Local energies of the spin-1 XXZ bond-alternating chain with a staggered field along z

Each cell n ∈ ℤ has spins aₙ and bₙ of length 1 (ħ = 1), and

H = Σₙ [aˣₙbˣₙ + aʸₙbʸₙ + 0.5 (aᶻₙbᶻₙ + bˣₙaˣₙ₊₁ + bʸₙaʸₙ₊₁) + 0.25 (bᶻₙaᶻₙ₊₁ + aᶻₙ) − 0.25 bᶻₙ].

Bound the ground-state energy per cell, e, by Barta's inequality with Jastrow functions.

Bounds are rounded outwards (lower ones down, upper ones and ⟨H⟩ up), but a fraction's decimal after ≈ is rounded to the nearest. Gaps come from the printed bounds.

Turning every aₙ by π about z leaves no positive off-diagonal element. The ground state is then nonnegative, so for any ψ > 0, e is an average of the local energy Hψ/ψ per cell over configurations, and at least its minimum. For spins of length s and z component m, put ψ = φ Π √binomial(2s, s + m). A step from m to m ± 1 then contributes s ∓ m in place of a square root. A pattern lists the sites in the order a₁, b₁, a₂, … and repeats. In patterns, +, 0 and − are m = 1, 0 and −1.

For φ = 1 the local energy is 0.75 on ++, −1.25 on +0, −3.25 on +−, −1.75 on 0+, −4.25 on −+ and −3 on 0+−+, and a search of all patterns finds nothing lower than −4.25.

For φ = Πₙ u^(bᶻₙ) v^((aᶻₙ)² + (bᶻₙ)²), lowering aᶻₙ and raising bᶻₙ multiplies φ by u v^(−2aᶻₙ + 2bᶻₙ + 2); lowering bᶻₙ and raising aᶻₙ₊₁, by u⁻¹ v^(−2bᶻₙ + 2aᶻₙ₊₁ + 2) (with the values before the move).

pattern | local energy | at u = 9/7, v = 9/7
++ | 0.75 | 0.7500
+0 | 0.25 − 1.5u | −1.6786
+− | −0.25 − 3uv⁻² | −2.5833
0+ | −0.25 − 1.5u⁻¹ | −1.4167
00 | −0.75(u⁻¹v² + uv²) | −2.5583
−+ | −1.25 − 3u⁻¹v⁻² | −2.6615

Each piece of the local energy depends on at most two consecutive spins, so a configuration is a path through overlapping words, and the lowest is a cycle. The table shows a few, including the lowest from a search of them all, the pattern −+, so e ≥ −2587/972 ≈ −2.6615.

For φ = Πₙ u^(bᶻₙ) v^(aᶻₙbᶻₙ) w^(bᶻₙaᶻₙ₊₁), lowering aᶻₙ and raising bᶻₙ multiplies φ by u v^(aᶻₙ − bᶻₙ − 1) w^(−bᶻₙ₋₁ + aᶻₙ₊₁); lowering bᶻₙ and raising aᶻₙ₊₁, by u⁻¹ v^(−aᶻₙ + bᶻₙ₊₁) w^(bᶻₙ − aᶻₙ₊₁ − 1).

pattern | local energy | at u = 10/7, v = 2/3, w = 6/7
++ | 0.75 | 0.7500
+0 | 0.25 − uw − 0.5uv | −1.4507
+− | −0.25 − 2uvw² − uv²w | −2.1936
0+ | −0.25 − u⁻¹w − 0.5u⁻¹v | −1.0833
00 | −0.5(u⁻¹v⁻¹ + uv⁻¹) − 0.25(u⁻¹w⁻¹ + uw⁻¹) | −2.2173
−+ | −1.25 − 2u⁻¹vw² − u⁻¹v²w | −2.2024
++−− | 0.25 − 0.5(u⁻¹v⁻²w + uv⁻²w) | −1.8026
+−−+ | −0.25 − u⁻¹vw⁻² − uvw⁻² | −2.1815
+0−+0− | −0.25 − (1/3)(u⁻¹ + uw) − (2/3)(u⁻¹v + u) | −2.1550

With words of four spins, the search finds no cycle below the pattern 00, so e ≥ −745/336 ≈ −2.2173.

A matrix-product state of bond dimension 32 gives e ≤ −2.032. Each row below optimizes one factor for every product of z components of its type, but for the conserved total, whose factor affects only ⟨H⟩ and is tuned for that. Distances count places in the order above. The factors printed above were simplified, so a row of the same type can do better. A gap is the distance to −2.032 as a fraction of |e| ≈ 2.032.

products | factors | e ≥ | gap | some lowest patterns | ⟨H⟩ in ψ | time without ⟨H⟩
one site | 3 | −2.610 | 28% | +−, 00, −+ | −1.472 | 0.01 s
pairs, distance ≤ 1 | 5 | −2.185 | 7.5% | 00, −+, ++−− | −1.849 | 0.02 s
pairs, distance ≤ 2 | 7 | −2.185 | 7.5% | 00, −+, ++−− | −1.843 | 0.02 s
pairs, distance ≤ 3 | 9 | −2.155 | 6.1% | 00, −+, ++−− | −1.904 | 0.1 s
degree ≤ 4, distance ≤ 1 | 11 | −2.127 | 4.7% | +−, 00, −+ | −1.869 | 0.04 s
degree ≤ 4, distance ≤ 2 | 27 | −2.112 | 3.9% | +−, 00, −+ | −1.842 | 0.1 s

So local energies and that state give −2.112 ≤ e ≤ −2.032. The lower bound comes from the optimized factors of the row “degree ≤ 4, distance ≤ 2”, by a separate certificate that is not printed. For comparison, locally translation-invariant density matrices on six spins give e ≥ −2.058 (0.9 s), a gap of 0.026, which is 3.1 times narrower than the 0.080 of local energies. Altogether, with those density matrices, −2.058 ≤ e ≤ −2.032.